Boundary terms in a cluster bound for the extended Hubbard model of poly(1,3-cyclobutadienylene oxide)

An infinite chain of C4H2O units is modelled by one π orbital on each of the sites A, B, C, D (carbon); E (two-coordinate oxygen). Each cell's bonds, with the far end's cell offset in brackets, are of two types:
  α: A–B, A–D, B–C, C–D, with t = 2.4
  β: C–E, E–A(1), with t = 1.8
Coordination numbers are 3 for A and C, and 2 for B, D and E.

  H = Σ_bonds [−t T_ij + V q_i q_j] + Σ_sites [(U/2) q_i² + ε q_i],

with T_ij = Σ_σ (c†_iσ c_jσ + h.c.) and q_i = n_i − Z_i. Here V = 3 and U = 10; ε = 0, Z = 1 on A, B, C and D; ε = −2, Z = 2 on E. Energies are in eV. There are n = 6/5 electrons per site, or 6 per cell, and e is the ground-state energy per site.

Take the cluster A0 B0 C0 E0, with sites numbered 1 to 4 in that order. Sites are named by position, so B1 is site B of cell 1. Which equalities between the means of equivalent operators raise its lower bound on e most, starting from equal weights?

Bounds are rounded outwards (lower ones down, upper ones up). Gaps and percentages come from the printed numbers.

Averaging a ground state over the lattice's symmetries keeps its energy and gives equivalent terms equal means. The equivalent sites are A ~ C and B ~ D. So if a cluster operator h has the same total coefficient, for each type of term, as one cell of H − μ Σ q_i, then 5e = ⟨h⟩, which is at least the lowest level λ of h over all sectors of particle number and Sᶻ. Each bound has its own best μ, and a cluster's means refer to a mixture of the lowest states of h with the right density. The cluster has the bonds α 12 23, β 34. Equal weights give
  h = −4.8(T_12 + T_23) − 3.6 T_34 + 5(q_1² + q_3² + q_4²) + 10 q_2² + 6(q_1 q_2 + q_2 q_3 + q_3 q_4) − 2 q_4 − μ[(q_1 + q_3 + q_4) + 2 q_2],
and e ≥ −2.0812 at μ ≈ 0.22. The largest sector has 36 states. Some of the means that should agree are (uncertified)
  q_1² 0.256, q_3² 0.306;
  T_12 1.408, T_23 1.156;
  q_1 q_2 −0.203, q_2 q_3 −0.161;
  q_1 0.062, q_3 0.099.

Upper bounds come from trial states. Uncorrelated sites, filled at random so as to minimize just the on-site terms, have energy 0. A Hartree–Fock state in a doubled cell (local spins up to 0.38, hardly any net spin) gives e ≤ −1.1445. Matrix-product states of bond dimension 16 and 40 give e ≤ −1.2882 and −1.2883. A gap is the distance from a lower bound to −1.2883, relative to the energy 1.2883 gained over the uncorrelated sites.

If operators F and G are equivalent in the lattice, a multiple of F − G may be added to h, and the best one forces ⟨F⟩ = ⟨G⟩. We write S_i for the spin at i, X_ij = Σ_σ (c†_iσ c_jσ + h.c.)(n_i,−σ − ½), Y_ij = Σ_σ (c†_iσ c_jσ + h.c.)(n_i,−σ − n_j,−σ)² and R_kij = c†_k↑ c†_k↓ (c_i↓ c_j↑ + c_j↓ c_i↑) + h.c. For the five types of operator whose means disagree most, among simple ones on up to three orbitals, imposing just the most violated relation gives
  Y_12 − Y_23, with mean 0.305: e ≥ −2.0723;
  T_12 − T_23, with mean 0.252: e ≥ −2.0738;
  q_3² T_12 − q_1² T_23, with mean 0.153: e ≥ −2.0382;
  q_3 T_12 − q_1 T_23, with mean 0.106: e ≥ −2.0745;
  S_2·S_3 − S_1·S_2, with mean 0.096: e ≥ −2.0740.
Each step below makes such trials and keeps the best, reoptimizing all coefficients. An arrow is a translation, and ~ another symmetry.
step | F | G | their sites | ⟨F⟩, ⟨G⟩ before | both after | lower bound | its rise as a share of the starting gap
1 | q_3² T_12 | q_1² T_23 | C0 A0 B0 ~ A0 B0 C0 | 0.369, 0.216 | 0.280 | −2.0382 | 5.4%
2 | Y_12 | Y_23 | A0 B0 ~ B0 C0 | 1.283, 0.882 | 1.081 | −2.0227 | 2.0%
3 | X_12 | X_32 | A0 B0 ~ C0 B0 | 0.088, −0.011 | 0.024 | −2.0179 | 0.6%
4 | T_23 | T_12 | B0 C0 ~ A0 B0 | 1.303, 1.285 | 1.299 | −2.0124 | 0.7%
5 | q_1 S_2·S_3 | q_3 S_1·S_2 | A0 B0 C0 ~ C0 A0 B0 | −0.009, −0.024 | −0.022 | −2.0101 | 0.3%
6 | R_312 | R_123 | C0 A0 B0 ~ A0 B0 C0 | −0.010, −0.034 | −0.021 | −2.0093 | 0.1%
7 | q_3 | q_1 | C0 ~ A0 | 0.072, 0.065 | 0.070 | −2.0068 | 0.3%
8 | S_2·S_3 | S_1·S_2 | B0 C0 ~ A0 B0 | −0.279, −0.286 | −0.282 | −2.0066 | 0.03%

At step 4 the largest mismatch, 0.048 between q_3 T_12 and q_1 T_23, would have gained 0.0012, against 0.0055 for the one kept. Steps 1, 2, 3, 5, 6 and 8 bring in operators that h did not contain. Rounded to three decimals, the final certificate, at μ = −0.08, adds to h
  0.911(q_3² T_12 − q_1² T_23) + 1.933(Y_12 − Y_23) + 4.283(X_12 − X_32) + 2.066(T_23 − T_12) − 2.476(q_1 S_2·S_3 − q_3 S_1·S_2) + 1.828(R_312 − R_123) + 6.094(q_3 − q_1) + 0.321(S_2·S_3 − S_1·S_2).
With 0, 1, 2, … electrons the lowest levels are about 67.52, 39.48, 14.51, −0.62, −9.84, −10.033, −10.033, 5.74, 32.32. The proved minimum gives e ≥ −10.0330/5 = −2.0066.

Optimizing the weights of H's terms imposes 4 relations and gives −2.0138. Whole families, with P_ij = c†_i↑ c†_i↓ c_j↓ c_j↑ + h.c. and S_ij = ½ c†_i σ c_j + h.c. (σ being the Pauli matrices), add to that:
family | more relations | lower bound | share of that gap closed
+ X_ij | 3 | −2.0076 | 0.9%
+ q_i q_j² | 3 | −2.0077 | 0.8%
+ q_k S_i·S_j | 1 | −2.0085 | 0.7%
+ S_k·S_ij | 1 | −2.0104 | 0.5%
+ q_k T_ij | 1 | −2.0120 | 0.2%
+ R_kij | 1 | −2.0128 | 0.1%
+ P_ij | 1 | −2.0129 | 0.1%
+ S_i·S_j | 1 | −2.0133 | 0.1%
+ the families on up to two orbitals together | 10 | −2.0065 | 1.0%
+ the families on up to three orbitals together | 16 | −2.0065 | 1.0%
The single families' largest mismatches at the optimized weights are X_12 0.047 against X_32 0.001; q_2 q_3² 0.004 against q_2 q_1² −0.015; q_1 S_2·S_3 −0.005 against q_3 S_1·S_2 −0.024; S_1·S_23 0.038 against S_3·S_12 0.013; q_3 T_12 0.081 against q_1 T_23 0.057; R_312 −0.010 against R_123 −0.036; P_12 0.171 against P_23 0.167; S_1·S_2 −0.279 against S_2·S_3 −0.284.
The families Y_ij, q_i² q_j², q_k² T_ij and q_k² S_i·S_j, with four relations in all, gain next to nothing alone and have no row. The last row took <0.1 s from a warm start, and the eight chosen relations reach 99.9% of its gain over their starting point.

The gap 0.7182 of the best bound splits among the terms of H by the difference of their uncertified means:
term | coefficient per site | mean in the bound | in the best trial state | part of the gap
q_i² on A and C | 2 | 0.2752 | 0.1962 | −0.1580
q_i² on B and D | 2 | 0.3595 | 0.1748 | −0.3694
q_i² on E | 1 | 0.1164 | 0.0627 | −0.0537
q_i on E | −0.4 | −0.1148 | −0.0619 | −0.0212
T_ij on α bonds | −1.92 | 1.3059 | 0.8566 | 0.8627
q_i q_j on α bonds | 2.4 | −0.1859 | −0.0802 | 0.2537
T_ij on β bonds | −0.72 | 0.5592 | 0.3442 | 0.1548
q_i q_j on β bonds | 1.2 | −0.0684 | −0.0274 | 0.0492
These approximate parts add up to 0.7181.

Result: −2.0065 ≤ e ≤ −1.2883 eV, a gap of 56%. The lower bound comes from adding the families on up to two orbitals together, by a separate certificate that is not shown. The best mean-field energy found, −1.1445, is too high by 0.1438 to 0.8620.